Is the CCSD density matrix that of any state? HBeBr with Be–Br at 3.9 Å, (10e, 9o)

The model geometry is linear, with these bond lengths in Å: Be–Br 1.97; Be–H 1.33. From there Be–Br is set to 3.9 Å, the pieces moving rigidly. H is the Coulomb Hamiltonian of 10 electrons in the 9 natural orbitals of a ¹A₁ CASSCF/cc-pVDZ solution, with 15 inner orbitals (8 a₁, 1 a₂, 3 b₁, 3 b₂) kept full. This finite model is defined by its integrals in double precision, and its lower bounds say nothing about the continuum.

Orbitals (C2v labels; main atomic weights; outer means beyond the valence shells):
1 (a₁): Br 4sσ
2 (b₁), 3 (b₂): Br 4pπ
4 (a₁): σ(Be–H); H 1s 67%, Be 2s 26%
5 (a₁): σ(Be–Br); Br 4p 64%, Be 2s 21%
6 (a₁): σ*(Be–Br); Be 2s 36%, Br 4p 36%
7 (a₁): σ*(Be–H); Be 2p 59%, H 1s 23%
8 (b₁), 9 (b₂): outer Br dπ

The determinant Φ with occupations |222220000⟩ lies at −2587.4652 hartree. E is H's lowest singlet eigenvalue, in millihartree (mEh) from there, and −E will be called the correlation energy. Which positivity conditions do the CCSD moments break, and does that take the CCSD energy below E?

Energy bounds are rounded outwards (lower ones down, upper ones up), and the Hartree–Fock, MP2, CCSD and CCSD(T) energies towards E. The bounds' gaps, and the percentages that follow, come from the printed numbers.

⟨H⟩ is linear in the one- and two-electron density matrices (the moments), so its minimum under conditions that every state obeys is a lower bound, here certified in interval arithmetic. The minimizing moments are called the optimum. With annihilators a, occupations n = a†a and their total N, ⟨B†B⟩ ≥ 0 for any linear combination B of monomials aa (D), a†a† (Q) or a†a (G). For aaa (T1) or a†aa (T2), the three-electron terms cancel in ⟨B†B + BB†⟩ ≥ 0. The moments are spin-invariant, and obey the sum rules ⟨X(N − 10)⟩ = ⟨XS_z⟩ = 0 for X = 1 or a†a.

Full CI (1,436 ¹A₁ functions) gives a state Ψ with the leading weights |222220000⟩ 0.786, |222202000⟩ 0.190, |222020200⟩ 0.0055, |112221010⟩ 0.0025, |121221001⟩ 0.0025, |211220011⟩ 0.0019. Ψ proves E ≤ −102.485 and is numerically exact, so a lower bound's gap to that is its own slack. MP2, CCSD (iterated from the CISD amplitudes) and CCSD(T) are floating-point values for the same H, on the restricted Hartree–Fock solution that Φ relaxes to. Its HOMO–LUMO gap is 0.25 hartree. In mEh from Φ, it lies at −12.503, MP2 at −64.497, CCSD at −99.065 and CCSD(T) at −102.805.

The CCSD moments are symmetrized matrix elements between its left (Λ) and right states. They obey the sum rules and give its energy, but since the two states differ, squares need not be positive. Like the optima, they are uncertified. In this selection, n with no arrow counts both spins.
rounded mean of | Ψ | CCSD | DQG+T1+T2 | DQG
n₁ | 1.992 | 1.994 | 1.991 | 1.988
n₂, n₃ | 1.990 | 1.991 | 1.990 | 1.937
n₄ | 1.981 | 1.981 | 1.981 | 1.975
n₅ | 1.611 | 1.647 | 1.610 | 1.621
n₆ | 0.397 | 0.360 | 0.399 | 0.489
n₇ | 0.018 | 0.017 | 0.018 | 0.021
n₈, n₉ | 0.011 | 0.009 | 0.011 | 0.016
a†₆↑a†₆↓a₅↓a₅↑ | −0.391 | −0.378 | −0.391 | −0.346
a†₇↑a†₇↓a₄↓a₄↑ | −0.083 | −0.083 | −0.083 | −0.091
a†₈↑a†₈↓a₂↓a₂↑ | −0.042 | −0.042 | −0.042 | −0.049

An eigenvalue is the least value of a condition's mean square over B with coefficients of norm 1. For the CCSD moments:
condition | eigenvalue | its operator B
D | −0.00028 | 0.78 a₇↓a₇↑ − 0.42 a₇↓a₆↑ + 0.42 a₇↑a₆↓ + 0.10 a₇↓a₄↑ − 0.10 a₇↑a₄↓ + …
Q | −0.00019 | 0.63 a†₄↑a†₄↓ − 0.52 a†₄↑a†₅↓ + 0.52 a†₄↓a†₅↑ + 0.13 a†₅↑a†₅↓ − 0.10 a†₄↑a†₇↓ + …
G | −0.00038 | 0.39 a†₂↑a₈↑ + 0.39 a†₂↓a₈↓ + 0.39 a†₃↑a₉↑ + 0.39 a†₃↓a₉↓ − 0.28 a†₁↑a₆↑ + …
T1 | −0.00006 | 0.81 a₆↓a₆↑a₅↑ + 0.37 a₇↑a₅↑a₄↓ − 0.21 a₇↑a₅↓a₄↑ + 0.18 a₇↓a₆↑a₄↑ − 0.16 a₇↓a₅↑a₄↑ + …
T2 | −0.0012 | 0.36 n₆↓a₆↑ + 0.32 a†₆↓a₅↓a₅↑ − 0.27 n₅↓a₆↑ + 0.25 n₇↓a₇↑ + 0.23 n₈↓a₆↑ + …

CCSD violates D, for example on orbitals 4 [σ(Be–H)], 5 [σ(Be–Br)], 6 [σ*(Be–Br)] and 7 [σ*(Be–H)]. Take B₁ = a₅↑a₄↑ and B₂ = a₇↑a₆↑.
rounded mean of | Ψ | CCSD
B₁†B₁ = n₄↑n₅↑ | 0.79746 | 0.81399
B₂†B₂ = n₆↑n₇↑ | 0.00172 | 0.00002
B₁†B₂ = a†₄↑a†₅↑a₇↑a₆↑ | −0.00970 | −0.00902
In the last column the cross term's size exceeds the Cauchy–Schwarz limit √(0.81399×0.00002) = 0.00403. For B = B₁ + 58B₂, ⟨B†B⟩ = 0.81399 + 3364×0.00002 − 116×0.00902 = −0.16505, against 5.45834 in Ψ.

CCSD violates Q, for example on orbitals 4 [σ(Be–H)], 5 [σ(Be–Br)], 6 [σ*(Be–Br)] and 7 [σ*(Be–H)]. Take B₁ = a†₆↑a†₇↑ and B₂ = a†₄↑a†₅↑.
rounded mean of | Ψ | CCSD
B₁†B₁ = (1−n₆↑)(1−n₇↑) = 1 − n₆↑ − n₇↑ + n₆↑n₇↑ | 0.79416 | 0.81157
B₂†B₂ = (1−n₄↑)(1−n₅↑) = 1 − n₄↑ − n₅↑ + n₄↑n₅↑ | 0.00168 | 0.00002
B₁†B₂ = a₇↑a₆↑a†₄↑a†₅↑ = a†₄↑a†₅↑a₇↑a₆↑ | −0.00970 | −0.00902
In the last column the cross term's size exceeds the Cauchy–Schwarz limit √(0.81157×0.00002) = 0.00403. For B = B₁ + 58B₂, ⟨B†B⟩ = 0.81157 + 3364×0.00002 − 116×0.00902 = −0.16747, against 5.32048 in Ψ.

CCSD violates G, for example on orbitals 4 [σ(Be–H)], 5 [σ(Be–Br)], 6 [σ*(Be–Br)] and 7 [σ*(Be–H)]. Take B₁ = a†₄↑a₆↓ and B₂ = a†₅↑a₇↓.
rounded mean of | Ψ | CCSD
B₁†B₁ = (1−n₄↑)n₆↓ = n₆↓ − n₄↑n₆↓ | 0.00268 | 0.00109
B₂†B₂ = (1−n₅↑)n₇↓ = n₇↓ − n₅↑n₇↓ | 0.00177 | 0.00016
B₁†B₂ = a†₆↓a₄↑a†₅↑a₇↓ = −a†₅↑a†₆↓a₇↓a₄↑ | 0.00044 | 0.00048
In the last column the cross term's size exceeds the Cauchy–Schwarz limit √(0.00109×0.00016) = 0.00042. For B = B₁ − 2B₂, ⟨B†B⟩ = 0.00109 + 4×0.00016 − 4×0.00048 = −0.00019, against 0.00800 in Ψ.

CCSD violates T1, for example on orbitals 1 [Br 4sσ], 2, 3 [Br 4pπ], 5 [σ(Be–Br)], 6 [σ*(Be–Br)] and 8, 9 [outer Br dπ]. Take B₁ = a₅↑a₂↑a₁↑, B₂ = a₈↑a₆↑a₁↑ and B₃ = a₉↑a₈↑a₃↑, with {B₁†, B₃} = 0 (braces are anticommutators).
rounded mean of | Ψ | CCSD
{B₁†, B₁} = n₁↑n₂↑n₅↑ + (1−n₁↑)(1−n₂↑)(1−n₅↑) = 1 − n₁↑ − n₂↑ − n₅↑ + n₁↑n₂↑ + n₁↑n₅↑ + n₂↑n₅↑ | 0.797881 | 0.816176
{B₂†, B₂} = n₁↑n₆↑n₈↑ + (1−n₁↑)(1−n₆↑)(1−n₈↑) | 0.001433 | 0.000512
{B₃†, B₃} = n₃↑n₈↑n₉↑ + (1−n₃↑)(1−n₈↑)(1−n₉↑) | 0.000387 | 0.000406
{B₁†, B₂} = [n₁↑ + (1−n₁↑)]a†₂↑a†₅↑a₈↑a₆↑ = a†₂↑a†₅↑a₈↑a₆↑ | 0.004919 | 0.005077
{B₂†, B₃} = −[n₈↑ + (1−n₈↑)]a†₁↑a†₆↑a₉↑a₃↑ = −a†₁↑a†₆↑a₉↑a₃↑ | 0.000346 | 0.000456
For B = B₁ − 100B₂ + 108B₃, the last column gives ⟨B†B + BB†⟩ = 0.816176 + 10000×0.000512 + 11664×0.000406 − 200×0.005077 − 21600×0.000456 = −0.193240, against 11.184449 in Ψ.

The lower bounds L are:
conditions | L | gap over −E | seconds
DQ | −566.067 | 452% | 0.1
DQG | −116.340 | 14% | 0.3
DQG+T1 | −106.875 | 4.3% | 0.6
DQG+T1+T2 | −102.695 | 0.20% | 5.5
Each comes with an identity ⟨H⟩ − L = a sum of squares, which holds for any moments that obey the sum rules. Split by condition, the certificates found give, in mEh:
certificate | moments | D | Q | G | T1 | T2 | rounding | ⟨H⟩ − L
DQ | Ψ | 113.024 | 350.556 | – | – | – | 0.002 | 463.582
DQ | CCSD | 111.995 | 355.007 | – | – | – | 0.000 | 467.002
DQG | Ψ | 2.133 | 3.678 | 8.043 | – | – | 0.001 | 13.855
DQG | CCSD | 2.374 | 4.519 | 10.383 | – | – | −0.001 | 17.275
DQG+T1 | Ψ | 0.500 | 0.630 | 0.976 | 2.283 | – | 0.001 | 4.390
DQG+T1 | CCSD | 0.572 | 2.022 | 3.051 | 2.166 | – | −0.001 | 7.810
DQG+T1+T2 | Ψ | 0.016 | 0.018 | 0.046 | 0.009 | 0.120 | 0.001 | 0.210
DQG+T1+T2 | CCSD | 0.139 | 0.296 | 0.508 | 0.147 | 2.541 | −0.001 | 3.630

CCSD is at least 3.420 mEh above E (about 3.3% of −E), although no state has its moments. Only DQG+T1+T2 shows that CCSD(T) is below E, and puts it at least 0.110 mEh below (about 0.11% of −E). MP2 is at least 37.988 mEh above E (about 37% of −E).